Magnetization steps of spins 1 on a 10-site fragment of the face-centred cubic lattice

All 10 sites have spin s = 1. H = Σ J Sᵢ·Sⱼ over 21 bonds:
J = 1 on 1–4, 1–6, 1–8, 2–4, 2–5, 2–6, 2–7, 2–9, 3–5, 3–7, 3–10, 4–6, 4–8, 4–9, 5–7, 5–9, 5–10, 6–8, 6–9, 7–9, 7–10
Bound the lowest energy E(S) of each total spin. With M the total Sᶻ, which M are provably the ground state's in H − hM?

Bounds on E(S) are rounded outwards (lower ones down, upper ones up), and the largest ε is rounded up. Gaps, steps and percentages come from the printed numbers.

The polarized state has E(10) = 21×1 = 21. A magnon Σ uᵢS⁻ᵢ lowers this by ε if εuᵢ = Σⱼ J sⱼ(uᵢ − uⱼ). Here Σⱼ J sⱼ is 3 on {1,3,8,10} and 5 on {2,4,5,6,7,9}, which leads to ε(ε − 4)²(ε − 6)³(ε² − 6ε + 4)(ε² − 10ε + 20) = 0. The largest ε is the top root of ε² − 10ε + 20, just under 7.2361. With each spin split into 2s spins 1/2, magnons are bosons whose hard cores and SᶻSᶻ repulsion (J > 0) only raise the energy, so E(10 − k) ≥ 21 − 7.2361k, and ε is the saturation field.

For S = 2, split H − 1.2M into solvable pieces, whose minima add up to a lower bound. S(A) sums the spins on the sites A, and a ⊗ b → c gives the sizes of two spins and of their sum. M′ is a piece's own M:
  0.2 S₂·S₉ − 0.4M′ is least at 1 ⊗ 1 → 1: 0.2×(−1) − 0.4×1 = −0.6
  0.1 S(2,4,9)² − 0.2M′ is least at spin 0: 0.1×0 − 0.2×0 = 0; likewise S(2,5,9)², S(2,6,9)² and S(2,7,9)²
  0.5 S(1,4,6,8)² − M′ is least at spin 0: 0.5×0 − 1×0 = 0; likewise S(3,5,7,10)²
  0.8 S(2,9)·S(4,5,6,7) is least at 2 ⊗ 4 → 2: 0.8×(−10) = −8
Bonds in several pieces get their full J: 0.8 + 0.2 = 1 on 2–4; 5×0.2 = 1 on 2–9 (and bonds equivalent by symmetry). The pieces' fields total 1 on 1, 3, 8, 10; 0.4 + 4×0.2 = 1.2 on 2, 9; 1 + 0.2 = 1.2 on 4, 5, 6, 7. The field missing on single spins costs at most 4×0.2×1 = 0.8. Subtract the squares' s(s+1) terms, 10.4. The sum is −0.6 − 8 − 0.8 − 10.4 = −19.8, so at M = S, E(S) ≥ −19.8 + 1.2S.

A moment bound minimizes ⟨H⟩ requiring only ⟨O†O⟩ ≥ 0 for spin polynomials O of a given degree (at degree 3, scalars and vectors on connected sites), and that S² acts as S(S+1) in the moments used. From degree 2 it also uses two facts about a sector's lowest state: ⟨[H, Sᵢ·Sⱼ×Sₖ]⟩ = 0, and ⟨[O, [H, O]]⟩ ≥ 0 for O = Σ c Sᵢ·Sⱼ. At S = 2 the sizes are 9 (<0.1 s), 107 (<0.1 s) and 388 (0.2 s) moments. Certified bounds on E(S), with the pieces retuned for each S:
S | multiplets | magnons ≥ | pieces ≥ | degree 1 ≥ | degree 2 ≥ | degree 3 ≥ | trial ≤
9 | 9 | 13.763 | 13.526 | 4.049 | 13.700 | 13.763 | 13.764
8 | 45 | 6.527 | 7.000 | −1.809 | 7.317 | 7.436 | 7.443
7 | 155 | −0.709 | 1.000 | −6.943 | 1.805 | 1.964 | 1.980
6 | 405 | −7.945 | −4.685 | −11.385 | −2.897 | −2.722 | −2.699
5 | 837 | −15.181 | −9.000 | −15.158 | −6.857 | −6.687 | −6.661
4 | 1398 | −22.417 | −12.637 | −18.279 | −10.125 | −9.976 | −9.951
3 | 1890 | −29.653 | −15.417 | −20.763 | −12.724 | −12.614 | −12.594
2 | 2025 | −36.889 | −17.286 | −21.965 | −14.632 | −14.606 | −14.603
1 | 1585 | −44.125 | −18.000 | −21.501 | −14.864 | −14.607 | −14.521
0 | 603 | −51.361 | −18.000 | −20.001 | −14.578 | −14.536 | −14.535

Relative to the spectrum's width, about 21 + 14.603 = 35.603, the worst gaps to the trial energies are 103% for magnons (at S = 0), 9.8% for pieces (at S = 1), 27% for degree 1 (at S = 9), 0.96% for degree 2 (at S = 1) and 0.24% for degree 3 (at S = 1).

M = S is lowest wherever its trial energy − hS is below the lower bound − hS′ of every other spin S′. That proves these steps below saturation:
  M = 2 between h = −14.603 + 14.607 = 0.004 and −12.614 + 14.603 = 1.989
  M = 3 between h = −12.594 + 14.606 = 2.012 and −9.976 + 12.594 = 2.618
  M = 4 between h = −9.951 + 12.614 = 2.663 and −6.687 + 9.951 = 3.264
  M = 5 between h = −6.661 + 9.976 = 3.315 and −2.722 + 6.661 = 3.939
  M = 6 between h = −2.699 + 6.687 = 3.988 and 1.964 + 2.699 = 4.663
  M = 7 between h = 1.98 + 2.722 = 4.702 and 7.436 − 1.98 = 5.456
  M = 8 between h = 7.443 − 1.964 = 5.479 and 13.763 − 7.443 = 6.32
  M = 9 between h = 13.764 − 7.436 = 6.328 and 21 − 13.764 = 7.236
The widest of these, at 1/5 of the full M, spans 27% of the saturation field. With the upper and lower bounds swapped, the same test shows that S = 0 is never lowest at any h ≥ 0. The table leaves M = 1 undecided.